# Decoupling the two spins with squares of Cholesky vectors: 6 electrons in 5 orbitals of the cation CC(C)N=[OH+]

The cation C₃H₈NO⁺ (SMILES CC(C)N=[OH+], with its heavy atoms numbered from the left). Bond lengths in Å: O–H13 0.98. We keep 6 electrons in 5 localized RHF/6-31G* orbitals, and freeze the other 34. Filled in the mean field: 1 = σ(O–H13), 2 = sp(N), 3 = p(O). Empty: 4 = p(N), 5 = σ*(O–H13). The exchange integrals (pq|pq) listed below are rounded up, to keep the repulsion positive.

H = Σ h_pq E_pq + ½ Σ (pq|rs) (E_pq E_rs − δ_qr E_ps), where E_pq = a†_p↑ a_q↑ + a†_p↓ a_q↓. It is defined by these rounded integrals, in millihartree, with h_pq = h_qp and (pq|rs) = (qp|rs) = (rs|pq). Any others are zero.
h11 = −3999, h22 = −3062, h33 = −3444, h44 = −2643, h55 = −2528, h12 = −39, h13 = 10, h14 = −7, h15 = −444, h23 = 18, h24 = 27, h25 = −7, h34 = 200, h35 = 3, h45 = 2
(11|11) = 881, (11|22) = 317, (11|33) = 630, (11|44) = 352, (11|55) = 705, (22|22) = 810, (22|33) = 360, (22|44) = 590, (22|55) = 280, (33|33) = 694, (33|44) = 419, (33|55) = 506, (44|44) = 595, (44|55) = 302, (55|55) = 672
(12|12) = 2, (13|13) = 58, (14|14) = 10, (15|15) = 173, (23|23) = 7, (24|24) = 68, (25|25) = 2, (34|34) = 81, (35|35) = 20, (45|45) = 4
(11|12) = −15, (11|13) = −1, (11|14) = 4, (11|15) = 110, (11|24) = −7, (11|25) = 4, (11|34) = −125, (22|12) = 3, (22|13) = −3, (22|15) = 29, (22|24) = 2, (22|25) = −6, (22|34) = 84, (22|35) = −1, (22|45) = −3, (33|12) = −3, (33|13) = −1, (33|14) = 2, (33|15) = 152, (33|23) = −1, (33|24) = −8, (33|25) = 2, (33|34) = −121, (33|45) = −1, (44|12) = 2, (44|13) = −2, (44|15) = 56, (44|23) = 1, (44|24) = 9, (44|25) = −2, (44|34) = 62, (44|35) = −2, (44|45) = −2, (55|12) = −12, (55|13) = −1, (55|14) = 3, (55|15) = 3, (55|24) = −6, (55|25) = 8, (55|34) = −92, (55|45) = −1
(12|34) = 3, (13|14) = −23, (13|23) = 1, (13|24) = 6, (13|35) = 27, (13|45) = −13, (14|15) = 1, (14|24) = −3, (14|34) = −1, (14|35) = −11, (14|45) = 5, (15|24) = −1, (15|25) = −5, (15|34) = −47, (15|45) = 1, (23|24) = 20, (23|34) = −1, (23|35) = −1, (24|25) = −1, (24|34) = 3, (24|35) = 1, (24|45) = −1, (25|34) = −1, (34|45) = −1, (35|45) = −8

Proved bounds are rounded outwards, and the gaps between them come from the printed numbers. Means, estimates and other approximate numbers below are rounded one at a time, so a list of them can miss its exact total in the last digit, and one that shows as zero may just be small. The bounds and gains that are used to compare choices come from unrounded coefficients, so a proof with rounded ones can differ from them. Choices that are combined are tuned again together, so their gains do not simply add.

The aim is to bound the lowest energy E of 6 electrons from below. Every level has a state with three electrons of each spin. One spin then has 10 states, against 100 for both together. So the plan is to pay for the repulsion between opposite spins with squares, and to solve what is left for each spin exactly.

## A trial state

H is small enough to diagonalize numerically, so we use the ground state and its energy to choose a short trial state, allowing up to seven configurations and 26 determinants in all. For an upper bound, mix these configurations, where |22↑↓0⟩ means a†_1↑ a†_1↓ a†_2↑ a†_2↓ a†_3↑ a†_4↓ acting on the vacuum, and so on:
φ1 = |22200⟩
φ2 = |02202⟩
φ3 = |20220⟩
φ4 = |22020⟩
φ5 = |↑2↑↓↓⟩ − 2|↑2↓↑↓⟩ + |↑2↓↓↑⟩ + |↓2↑↑↓⟩ − 2|↓2↑↓↑⟩ + |↓2↓↑↑⟩
φ6 = |22↑↓0⟩ − |22↓↑0⟩
φ7 = |↑202↓⟩ − |↓202↑⟩
The determinant |22200⟩ has the energy −2·3999 − 2·3062 − 2·3444 + 881 + 810 + 694 + 4·317 + 4·630 + 4·360 − 2·2 − 2·58 − 2·7 = −13531. By the Slater–Condon rules, the lower triangle of ⟨φi|H + 13531|φj⟩ is
φ1: 0
φ2: 173, 2165
φ3: 68, 0, 835
φ4: 81, 0, 7, 1285
φ5: −282, −204, 0, −204, 19920
φ6: 0, 0, −40, 366, −570, 996
φ7: 0, 0, 0, −338, 1206, −166, 5170
Take ψ = 200 φ1 − 16 φ2 − 15 φ3 − 14 φ4 + 3 φ5 + 5 φ6 − φ7. Then ⟨ψ|H + 13531|ψ⟩ = −1141595 and ⟨ψ|ψ⟩ = 40837, so E ≤ −13531 − 1141595/40837 ≤ −13558.9.

## The repulsion between the spins

For one spin, let δn1 be the occupation of orbital 1 less its value in φ1, let T12 = a†_1 a_2 + a†_2 a_1, and so on, and let X_pq be δn_p for p = q and T_pq for p < q. Then
H = −4999 + H↑ + H↓ + C, with C = Σ (pq|rs) X_pq↑ X_rs↓.
Here H↑ has all the terms that act only on up electrons, along with the mean field of the down electrons in φ1, and likewise H↓. Eliminate δn5, since the δn add up to zero, and factorize C by Cholesky's method, each time taking the largest remaining diagonal element among the T that excite φ1. Stop when that element is 2 millihartree or less. With the vectors rounded, and their weights lowered to keep the rest positive,
C = 169 L1↑ L1↓ + 67 L2↑ L2↓ + 66 L3↑ L3↓ + 19 L4↑ L4↓ + 4 L5↑ L5↓ + C′
L1 = T15 + 0.62 δn1 + 0.15 δn2 + 0.86 δn3 + 0.31 δn4 + 0.01 T14 − 0.01 T24 − 0.03 T25 − 0.27 T34 + 0.01 T45
L2 = T34 − 0.07 δn1 + 2.66 δn2 + 0.15 δn3 + 2.45 δn4 + 0.04 T12 − 0.01 T14 − 0.02 T15 − 0.01 T23 + 0.04 T24 − 0.03 T25 − 0.01 T45
L3 = T24 + 0.02 δn2 − 0.01 δn3 + 0.13 δn4 + 0.09 T13 − 0.04 T14 + 0.01 T15 + 0.3 T23 − 0.01 T25 + 0.01 T35 − 0.01 T45
L4 = T35 − 0.05 δn2 − 0.1 δn4 + 1.35 T13 − 0.55 T14 − 0.06 T23 + 0.02 T24 − 0.4 T45
L5 = T14 − 0.02 δn1 − 0.47 δn2 − 0.58 δn3 − 0.63 δn4 + 0.01 T12 − 2.1 T13 − 0.16 T15 + 0.04 T23 − 0.03 T24 + 0.03 T34 − 0.13 T35 + 0.19 T45
Exact elimination shows that the matrix of C′ is positive too, so C′ is a sum of more such terms.

## The plain squares

The square (L↑ + L↓)² shows that L↑ L↓ ≥ −½ L↑² − ½ L↓². Using this for every term cancels the repulsion within each spin too, and leaves each spin the one-electron operator
F = −4443 − 905 δn1 − 532.5 δn2 − 506 δn3 − 300 δn4 + 18.5 δn5 − 59.5 T12 + 1.5 T13 + 2.5 T14 + 65.5 T15 + 15 T23 − 4 T24 − 7 T25 − 89 T34 + 1.5 T35 − 4.5 T45
Its lowest eigenvalue, rounded down and checked in exact arithmetic, gives Onsager's bound, E ≥ −4999 − 2·4481.4 = −13961.8, which is about 402.9 below the upper bound. In φ1, each T_ia from a filled to an empty orbital has ⟨T_ia²⟩ = 1, so these squares have the mean Σ (ia|ia) = 10 + 173 + 68 + 2 + 81 + 20 = 354.

## Squares that nearly vanish

Let A be the anti-Hermitian partner of L, with a†_i a_a − a†_a a_i in place of each such T_ia, and no other terms. Then L + A annihilates φ1. For any w > 0 and any y,
w |L↑ + y A↑ + L↓/4w|² = ½ L↑ L↓ + w |L↑ + y A↑|² + L↓²/16w,
where |B|² = B†B, and the same square with the spins exchanged pays for the other half. The plain square has w = ¼ and y = 0. With y near 1, a larger w lowers φ1 less, but lowers the state that L excites more. Suppose that L has the weight K, and that the state excited by its first T lies Δ above φ1 in F. If nothing else mattered, the best values would be w = √(Δ² + K²)/4K and y = Δ/√(Δ² + K²), and would raise the bound by K + Δ − √(Δ² + K²).

That estimate takes each vector alone, and ignores all other states and terms. The last column is what each really adds to those above it, with every w and y tuned (computed, not proved).

| vector | K | Δ | estimated w | estimated gain | computed gain |
| --- | --- | --- | --- | --- | --- |
| L1 | 169 | 923.5 | 1.4 | 153.7 | 146.1 |
| L2 | 67 | 206 | 0.8 | 56.4 | 93.4 |
| L3 | 66 | 232.5 | 0.9 | 56.8 | 22.8 |
| L4 | 19 | 524.5 | 6.9 | 18.7 | 17.2 |
| L5 | 4 | 605 | 37.8 | 4.0 | 13.9 |

Treat L1, L2, L3, L4 and L5, and keep the plain squares for the rest. Each spin is then left with the matrix F − Σ K (w |L + y A|² + L²/16w − ½ L²). Rounding can spoil the best w and y, so for a proof we tune them three times, with different safety margins, and keep the best rounded set.
Tuning gives (w, y) = (0.51, 1.01) for L1, (w, y) = (0.31, 1.35) for L2, (w, y) = (0.6, 0.74) for L3, (w, y) = (0.48, 1.25) for L4 and (w, y) = (1.24, 2.41) for L5. With one spin's occupations written in a row, the lowest diagonal elements of its matrix are then about
11100: −4334, 11010: −4320, 10110: −4237, 01110: −3926, 11001: −3978, 10101: −3885, 10011: −3966, 01011: −3859
Its lowest eigenvector has a weight of about 0.90 on the mean field, and its lowest eigenvalue is at least −4335. So E ≥ −4999 − 2·4335 = −13669.

The lower bound is at most 110.1 below the upper bound. Evaluating each nonnegative part in ψ shows where that slack lies.

| part | slack |
| --- | --- |
| the squares for L1 | 19.6 |
| the squares for L2 | 28.7 |
| the squares for L3 | 10.5 |
| the squares for L4 | 7.5 |
| the squares for L5 | 19.6 |
| the plain squares for the rest of C | 13.3 |
| each spin's matrix, above its lowest eigenvalue | 10.7 |
| rounding of the total and of the rows above | 0.2 |

## Recentring

Each spin can now move away from the mean field without paying for the repulsion between the two spins' displacements. To make it pay, measure each X from a new centre x. Then
C = Σ (pq|rs) [(X↑ − x)_pq (X↓ − x)_rs + x_pq (X↑ + X↓ − x)_rs].
Treat the first term as before, with the same A, and give each spin its own linear term and half of the constant. The best centres are the means of the X in the lowest state, or mixture of states, that results.

In the present eigenvector, the largest means are about −0.10 for T15, 0.17 for T24 and 0.55 for T34. A numerical search leads to the centres −0.01 for δn1, −0.03 for δn2, −0.06 for δn3, 0.09 for δn4, 0.01 for δn5, 0.01 for T12, 0.01 for T13, −0.01 for T14, −0.08 for T23, 0.02 for T24, 0.03 for T25, 0.04 for T34, −0.01 for T35 and 0.01 for T45.
Tuning gives (w, y) = (0.8, 0.92) for L1, (w, y) = (0.4, 0.88) for L2, (w, y) = (0.67, 0.93) for L3, (w, y) = (1.17, 1.07) for L4 and (w, y) = (0.57, 1.01) for L5. With one spin's occupations written in a row, the lowest diagonal elements of its matrix are then about
11100: −4308, 11010: −4271, 10110: −4274, 11001: −4042, 10101: −3950, 01101: −3933, 10011: −4058, 01011: −3987
Its lowest eigenvector has a weight of about 0.99 on the mean field, and its lowest eigenvalue is at least −4309.4. So E ≥ −4999 − 2·4309.4 = −13617.8.

The lower bound is at most 58.9 below the upper bound. Evaluating each nonnegative part in ψ shows where that slack lies.

| part | slack |
| --- | --- |
| the squares for L1 | 8.5 |
| the squares for L2 | 21.1 |
| the squares for L3 | 4.9 |
| the squares for L4 | 3.2 |
| the squares for L5 | 1.3 |
| the plain squares for the rest of C | 13.8 |
| each spin's matrix, above its lowest eigenvalue | 6.1 |

## Result

So −13617.8 ≤ E ≤ −13558.9 is proved for this Hamiltonian. The window is 58.9 millihartree wide, against the 27.9 by which the upper bound lies below the mean-field determinant. Diagonalizing in floating point gives E ≈ −13560.0, which isn't part of the proof.